Three different atoms in a one-dimensional trap

Atoms A, B and C of masses 6, 2 and 1 move on a continuous line, each in a harmonic trap with ħ = ω = 1. Pairs repel by gδ(x − x′), with g(AB) = 0, g(AC) = 3 and g(BC) = 10. E is the lowest level of even parity of the internal motion, without the centre of mass's ½.

Bounds are rounded outwards (lower ones down, upper ones up). Gaps come from the printed numbers.

In mass-scaled coordinates this is a plane oscillator, where a pair of reduced mass μ makes a δ line of strength γ = g√μ: 3√(6/7) = 2.7775 for AC and 10√(2/3) = 8.1650 for BC. Each ordering fills a wedge of angle φ, with cos²φ = (3/2) × (6/7)/6² = 1/28 (79.11°) for BAC, cos²φ = (3/2) × (2/3)/2² = 1/4 (60.00°) for ABC and cos²φ = (6/7) × (2/3)/1² = 4/7 (40.89°) for ACB. Free levels are 1, 3, 3, 3, 5, 5, 5, 5, …, and hard cores on all three pairs give 1 + 180°/79.11° in BAC, so 1 ≤ E ≤ 3.276.

In the free state with (0, 0) quanta along and across AB, √π V = 2.7775 + 8.1650 ≈ 10.943, so first order estimates 1 + 10.943/√π = 7.174, beyond even the hard-core value.

Weinstein weakens each line by letting it act on only n Hermite modes. With G their free resolvent, each negative eigenvalue of 1/γ + G(ε) is a level lifted above ε. Take ε = 2.09 and the mode exp(−x²/2), which leaves 1.59 for the motion across. On one line G = Γ(−0.545)/2Γ(−0.045) = 0.07816. Between lines √π G = Σⱼ C(2j, j) 4⁻ʲ cos²ʲφ/(2j + 1 − ε):
AC and BC: −1/1.09 + (2/7)/0.91 + (6/49)/2.91 + (20/343)/4.91 + (10/343)/6.91 + …, so the whole series gives G = −0.30594.
On AC and BC, 1/γ + G = [[0.36004 + 0.07816, −0.30594], [−0.30594, 0.12247 + 0.07816]], with eigenvalues −0.0088 and 0.648. Of one free level under 2.09, none can stay, so E ≥ 2.09. At 2.14, [[0.481, −0.272], [−0.272, 0.243]] lifts zero of one, too few.

Rayleigh–Ritz with polynomials in each wedge's polar coordinates gives upper bounds. Gaps are relative to the shift from 1, about 1.14.
n | trial functions | lower | upper | gap | time
1 | 7 | 2.095 | 2.157 | 5.4% | 60 ms
2 | 19 | 2.1321 | 2.1405 | 0.74% | 70 ms
4 | 61 | 2.1369 | 2.1388 | 0.17% | 90 ms
8 | 127 | 2.13807 | 2.13865 | 0.051% | 0.14 s
16 | 271 | 2.13843 | 2.13863 | 0.018% | 0.32 s
32 | 433 | 2.138560 | 2.138629 | 0.0061% | 0.79 s
So 2.138560 ≤ E ≤ 2.138629. Eight modes give 1.869 without AC (whose trial ⟨V⟩ is 0.084) and 1.670 without BC (whose trial ⟨V⟩ is 0.062).

The same methods enclose the other low levels of this symmetry.
level | free | bounds (lower at n = 8) | all cores hard
second | 3 | [3.431314, 3.431325] | 1 + 180°/60.00° ≈ 4.000 in ABC
third | 3 | [4.0777, 4.0791] | 3 + 180°/79.11° ≈ 5.275 in BAC
fourth | 3 | [4.415297, 4.415365] | 1 + 180°/40.89° ≈ 5.402 in ACB
fifth | 5 | [5.061607, 5.061610] | 1 + 360°/79.11° ≈ 5.551 in BAC
sixth | 5 | [5.408718, 5.408756] | 3 + 180°/60.00° ≈ 6.000 in ABC

Scaling all couplings:
g(AC), g(BC) | lower at n = 16 | upper
0.3, 1 | 1.458533 | 1.458546
1.5, 5 | 2.00176 | 2.00190
6, 20 | 2.21369 | 2.21394
30, 100 | 2.27713 | 2.27745